One qubit and two modes with transverse and quadrature coupling

With Pauli matrices X, Y, Z and untruncated oscillators a and b, in units of a's quantum,
H = a†a + b†b + X(a + a†) + [0.4iYb† + h.c.].
Bound the ground energy E from below, by sums of squares and by constraints on the ground state's moments.

Bounds are rounded outwards (lower ones down, upper ones up). Gaps and percentages come from the printed numbers, unless stated otherwise.

H is real and commutes with X(−1)^(b†b) and Y(−1)^(a†a). A Ritz state with up to 12 quanta gives E ≤ −1.041164, which is S ≈ 1.04 below the uncoupled level at 0. Dropping the squares A†A with A = X + a and A†A with A = 0.4iY + b leaves −1.16, so E ≥ −1.1600, a gap of 0.11 S.

Any other squares A†A may be dropped too, if what remains acts on the qubit alone. Letting A combine a, a†, b, b† and qubit operators of the same symmetry gives no real gain. Further terms in A, the best pair first:
Zb and Zb†: −1.0554, 88% closed (in their place, the pair with Za would reach about −1.0554).

Pruned and rounded, such a certificate is H = R + Σ Qᵢⱼvᵢ†vⱼ, with Q positive semidefinite and given by its lower triangle:
v = (X, a, a†, Zb, Zb†),
Q = [1.021; 0.963, 0.981; 0.037, 0, 0.019; 0.269, 0, 0.133, 0.981; −0.131, −0.133, 0, 0, 0.019].
Expanding reproduces H's terms with oscillators, here up to adjoints:
Xa: 0.963 + 0.037 = 1
iYb: −0.269 − 0.131 = −0.4
a†a: 0.981 + 0.019 = 1
b†b: 0.981 + 0.019 = 1
Zab: −0.133 + 0.133 = 0
What remains is R = −1.059, so E ≥ −1.059. This short version closes 85% of the first gap.

Allowing every A that is linear in the oscillators is the same as minimizing ⟨H⟩ over moments of degree 2 with all ⟨A†A⟩ ≥ 0, and gives −1.0554. An eigenstate also has ⟨[H, O]⟩ = 0, which that optimum violates. For example, with shares from unrounded bounds:
[H, Xa] = −1 − Xa − 0.8(Zab − Zb†a) has the mean 0.068. Imposed alone, it closes 22% of what is left.
[H, iYb] = 0.4 − iYb − 2(Zab + Za†b) has the mean −0.010. Imposed alone, it closes under 1% of what is left.
A ground state has ⟨O†[H, O]⟩ ≥ 0 as well, since O cannot lower its energy. The cases that limit the fourth moments are
O = a²: ⟨2Xa†²a + 2a†²a²⟩ ≤ 0.
O = ab: ⟨0.4iYa†b†a + Xa†b†b + 2a†b†ab⟩ ≤ 0.
O = b²: ⟨0.8iYb†²b + 2b†²b²⟩ ≤ 0.

In the table O runs over the products whose commutator fits the degree, and ⟨Oᵢ†[H, Oⱼ]⟩ is a positive matrix.
constraints | moments | lower bound | gap/S | time
degree 2: squares | 8 | −1.0554 | 0.014 | 10 ms
and [H, O] | 8 | −1.0509 | 0.0094 | 10 ms
and O†[H, O] | 8 | −1.0509 | 0.0094 | 20 ms
degree 4: squares alone | 37 | −1.0554 | 0.014 | 40 ms
and O†[H, O] for O = a², ab, b² | 37 | −1.0424 | 0.0012 | 30 ms
and [H, O] | 37 | −1.04167 | 4.9e-4 | 30 ms
and O†[H, O] | 37 | −1.041195 | 3.0e-5 | 40 ms
Squares of degree 4 alone gain nothing, as their quartic terms cannot cancel. The solver's residuals are bounded with the ground state's ‖aᵏψ‖ ≤ 1 and ‖bᵏψ‖ ≤ 0.4ᵏ, which follow from taking those powers for O. Maximizing ⟨H⟩ under the last row's constraints gives E ≤ −1.04106 with no trial state.

With ⟨H⟩ held below the Ritz bound, the sixth row encloses these moments of the equal mixture of ground states:
moment | first row's optimum (uncertified) | proved
⟨Xa⟩ | −0.962 | [−0.965, −0.957]
⟨iYb⟩ | 0.144 | [0.105, 0.111]
⟨a²⟩ | 0.962 | [0.957, 0.965]
⟨a†a⟩ | 0.944 | [0.94, 0.96]
⟨b†b⟩ | 0.039 | [0.014, 0.019]